Quantum Max Cut on a 4-regular graph with 11 vertices and 22 edges

On 11 qubits, hᵢⱼ = (1 − SWAPᵢⱼ)/2 projects on a singlet. Bound the top eigenvalue λ of Σ hᵢⱼ over the 22 edges 1–2, 1–3, 1–9, 1–11, 2–3, 2–4, 2–11, 3–4, 3–5, 4–5, 4–6, 5–6, 5–7, 6–7, 6–9, 7–8, 7–10, 8–9, 8–10, 8–11, 9–10, 10–11.

Bounds are rounded outwards (lower ones down, upper ones up). Percentages come from the printed bounds, and the share of λ that the matching achieves is rounded down.

Any state's score bounds λ from below. A maximum cut, {1,2,5,6,8,10} | {3,4,7,9,11}, misses 1–2, 3–4, 5–6, 8–10, and scores 18/2 as a product state. Singlets on the matching 1–11, 3–5, 4–6, 7–10, 8–9 leave 1/4 on the other edges, and score 5 + 17/4 = 9.25.

From above, a star of d edges has Σh ≤ (d+1)/2, so the positive parts of 2⟨h⟩ − 1 form a fractional matching. Its dual, yᵢ + yⱼ ≥ 1 with y = 1/2 on every vertex, gives λ ≤ (22 + 5.5)/2 = 13.75.

Squares of Hermitian operators are nonnegative, and expand by h² = h and {hᵢⱼ, hᵢₖ} = (hᵢⱼ + hᵢₖ − hⱼₖ)/2. Images are under the 4 symmetries generated by (8 10) and (1 6)(2 5)(3 4)(7 11).
  (7 − 4(h₁,₃ + h₃,₅) − 3h₂,₃ − 2h₃,₄)² = 49 − 22(h₁,₃ + h₃,₅) − 18h₂,₃ − 13h₃,₄ − 6(h₁,₂ + h₂,₅) − 4(h₁,₄ + h₄,₅) − 8h₁,₅ − 3h₂,₄, weight 36, 2 images
  (9 − 5(h₇,₈ + h₈,₁₁) − 3h₈,₉ − 6h₈,₁₀)² = 81 − 30(h₇,₈ + h₈,₁₁) − 21h₈,₉ − 33h₈,₁₀ − 7.5(h₇,₉ + h₉,₁₁) − 15(h₇,₁₀ + h₁₀,₁₁) − 12.5h₇,₁₁ − 9h₉,₁₀, weight 8, 2 images
  (6 − 3(h₁,₉ + h₆,₉) − 2(h₈,₉ + h₉,₁₀))² = 36 − 16.5(h₁,₉ + h₆,₉) − 12(h₈,₉ + h₉,₁₀) − 4.5h₁,₆ − 3(h₁,₈ + h₁,₁₀ + h₆,₈ + h₆,₁₀) − 2h₈,₁₀, weight 55
  (6 − 2(h₁,₁₁ + h₂,₁₁) − 3(h₈,₁₁ + h₁₀,₁₁))² = 36 − 12(h₁,₁₁ + h₂,₁₁) − 16.5(h₈,₁₁ + h₁₀,₁₁) − 2h₁,₂ − 3(h₁,₈ + h₁,₁₀ + h₂,₈ + h₂,₁₀) − 4.5h₈,₁₀, weight 33, 2 images
  (3 − 2(h₁,₂ + h₁,₃ + h₂,₃))² = 9 − 6(h₁,₂ + h₁,₃ + h₂,₃), weight 19, 2 images
  (3 − 2(h₁,₂ + h₁,₁₁ + h₂,₁₁))² = 9 − 6(h₁,₂ + h₁,₁₁ + h₂,₁₁), weight 85, 2 images
The weighted sum is ≥ 0, with constant 2×36×49 + 2×8×81 + 55×36 + 2×33×36 + 2×19×9 + 2×85×9 = 11052. Dropping non-edges, each coefficient of −h should reach 906:
  1–2, 5–6: 36×6 + 33×2 + 19×6 + 85×6 = 906
  1–3, 4–6: 36×22 + 19×6 = 906
  1–9, 6–9: 55×16.5 = 907.5
  1–11, 6–7: 33×12 + 85×6 = 906
  2–3, 4–5: 36×18 + 36×4 + 19×6 = 906
  2–4, 3–5: 36×3 + 36×22 = 900, short by 6 each
  2–11, 5–7: 33×12 + 85×6 = 906
  3–4: 2×36×13 = 936
  7–8, 7–10, 8–11, 10–11: 8×30 + 8×15 + 33×16.5 = 904.5, short by 1.5 each
  8–9, 9–10: 8×21 + 8×9 + 55×12 = 900, short by 6 each
  8–10: 2×8×33 + 55×2 + 2×33×4.5 = 935
Since h ≤ 1, λ ≤ (11052 + 30)/906 < 12.2318.

Diagonalization certifies 11.29802 ≤ λ ≤ 11.29803. Measured from the lower end, the stars are 22% off and these squares 8.3%. At level k of a hierarchy, a semidefinite program finds the best sum of squares of degree-k polynomials in Paulis or swaps:
  Pauli level 1 (26 moments): λ ≤ 16.0001, 42% off
  swap level 1 (392 moments, 0.1 s): λ ≤ 11.5401, 2.1% off
  Pauli level 2 (392 moments, 0.3 s): λ ≤ 11.3861, 0.78% off
  swap level 1 plus products of two edges (2074 moments, 9 s): λ ≤ 11.29803, <0.001% off

Uncertified ⟨h⟩ at swap level 1 (in brackets, the top eigenstate), for one edge of each symmetry class: 0.33 (0.07) on 1–2, 0.62 (0.63) on 1–3, 0.59 (0.59) on 1–9, 0.55 (0.61) on 1–11, 0.44 (0.59) on 2–3, 0.72 (0.70) on 2–4, 0.50 (0.55) on 2–11, 0.22 (0.08) on 3–4, 0.62 (0.62) on 7–8, 0.60 (0.62) on 8–9, 0.11 (0.00) on 8–10. The relaxation puts 17.744 on the 55 pairs within {1…11}, where a total spin ≥ 1/2 allows (11 − 1)(11 + 3)/8 = 17.5. That constraint alone gives 11.4772, closing 26% of the gap.

Total spin 11/2 scores 0. For each lower total spin S, the top eigenvalue, and its bound from swap level 1 with ⟨hS²⟩ = S(S+1)⟨h⟩ imposed:
  S = 9/2, irrep [10,1], dimension 11 − 1 = 10: 3.400; bound 3.472
  S = 7/2, irrep [9,2], dimension 55 − 11 = 44: 6.283; bound 6.549
  S = 5/2, irrep [8,3], dimension 165 − 55 = 110: 8.640; bound 8.903
  S = 3/2, irrep [7,4], dimension 330 − 165 = 165: 10.304; bound 10.536
  S = 1/2, irrep [6,5], dimension 462 − 330 = 132: 11.298; bound 11.478
Only S = 1/2 has a bound reaching λ.

By the printed squares alone, the matching achieves 9.25/12.2318 ≥ 75.6% of λ.